Delsarte–Yudin bounds for 19 particles on the sphere S⁸ with the Riesz repulsion 1/√r

N = 19 classical particles lie on the unit sphere in ℝ⁹, and r is the chord between two. The energy E sums 1/√r over all 171 pairs, and E₀ is its minimum.

Bounds are rounded outwards (lower ones down, upper ones up). Gaps come from the printed bounds, and shares of the gap are rounded so that they add up.

With t = x·y = 1 − r²/2, a pair has f(t) = 1/(2 − 2t)^(1/4). The zonal polynomials of S⁸ are P₁ = t, P₂ = (9t² − 1)/8, P₃ = (11t³ − 3t)/8, P₄ = (143t⁴ − 66t² + 3)/80, … By the addition theorem, each structure factor S_k = 1 + (2/19) Σ_pairs P_k(t) is a sum of squares. For h = Σ c_k P_k,
E = 180.5 c₀ − 9.5 h(1) + Σ_pairs (f − h) + 9.5 Σ_(k≥1) c_k S_k,
so E₀ ≥ 180.5 c₀ − 9.5 h(1) if h ≤ f and c₁, c₂, … ≥ 0.

Where should h touch f? The uniform moments are ⟨t^j⟩ = 0, 1/9, 0, 1/33, … If S₁ to S_m vanished, a particle's 18 partners would have Σ t^j = 19⟨t^j⟩ − 1 = −1, 10/9, −1, −14/33, … up to j = m. Rule m, the Gauss or Radau quadrature for these sums, puts w partners at each root t of a polynomial. As f's derivatives are nonnegative, its Hermite interpolant there is an h ≤ f. Each has c_k ≥ 0, and proves E₀ ≥ 9.5 Σ w f. The last column is the rule's own 1 + Σ w P_(m+1)(t), which no real configuration can make negative. All entries are calculated from the unrounded t and w.
m | polynomial | t (w) | f(t) | lower bound | S_(m+1)
1 | 18t + 1 | −1/18 (18) | 0.8296 | 141.862 | −1.2
2 | (t + 1)(153t − 1) | −1 (1.11), 0.007 (16.89) | 0.7071, 0.8423 | 142.6033 | −0.15
3 | 81t² + 72t − 1 | −0.903 (1.36), 0.014 (16.64) | 0.7160, 0.8438 | 142.6378 | 2.4
At m = 4, the rule has a root outside (−1, 1). Rule 3 has S₅ = 0.45, S₆ = 1.2, S₇ = 0.66, S₈ = 1.3, S₉ = 0.90, and nothing negative up to k = 16, so by duality those degrees add nothing.

For an explicit h of degree 3, round the nodes to −0.9, −0.9, 0, 0 (doubled where h is tangent). Calculated unrounded and shown to 6 decimals, f's divided differences are
order 0: 0.716233, 0.716233, 0.840896, 0.840896
order 1: 0.094241, 0.138515, 0.210224
order 2: 0.049194, 0.079676
order 3: 0.03387
h = 0.716233 + 0.094241(t + 0.9) + 0.049194(t + 0.9)² + 0.03387(t + 0.9)²t
= 0.840896 + 0.210224t + 0.110159t² + 0.03387t³
= 0.853136 + 0.219461 P₁ + 0.097919 P₂ + 0.024633 P₃.
Here f − h = (t + 0.9)²t² f⁽⁴⁾(ξ)/24 ≥ 0, h(1) = 1.19515 and E₀ ≥ 142.637.

The best of 1000 numerical descents has, numerically, 3 kinds of site (9 + 9 + 1). Its pairs lie at t = −0.993 (×9), −0.304 (×9), −0.083 (×36), −0.021 (×36), 0.059 (×72), 0.192 (×9), where f = 0.7077, 0.7870, 0.8242, 0.8365, 0.8537, 0.8870 (at the unrounded t). Its verified energy gives 142.6378 ≤ E₀ ≤ 142.6841. Random positions average 146.914, so the correlation energy (the amount that the upper bound saves) is 4.230. Relative to the correlation energy, the gap is 19% at degree 1, 1.9% at 2 and 1.1% at 3.

Of the remaining gap of 0.0463, Σ (f − h) supplies 63.6% (all shares are uncertified, and from unrounded values). Here the trial's pairs are assigned to the relaxed optimum's nearest shell in t:
r | partners, relaxed | partners, trial | share of gap
1.405 | 16.6 | 17.05 | 61.2%
1.951 | 1.36 | 0.95 | 2.4%
The S_k supply 36.4%. Forbidding P_k at degree 3 adds the last column to the relative gap. A 0 means zero within the solvers' tolerance.
k | c_k | relaxed S_k | trial S_k | share of gap | loss
1 | 0.220 | 0 | 6.5×10⁻⁷ | under 0.1% | 342%
2 | 0.0990 | 0 | 0.00017 | 0.4% | 18%
3 | 0.0251 | 0 | 0.070 | 36.0% | 0.82%

No slack term can exceed the gap, so a ground state has every r ≥ 0.87 (by interval bounds on the last f − h; the trial's least is 1.271) and S₁ ≤ 0.0463/(9.5c₁) ≤ 0.023, or |Σx| ≤ 0.67.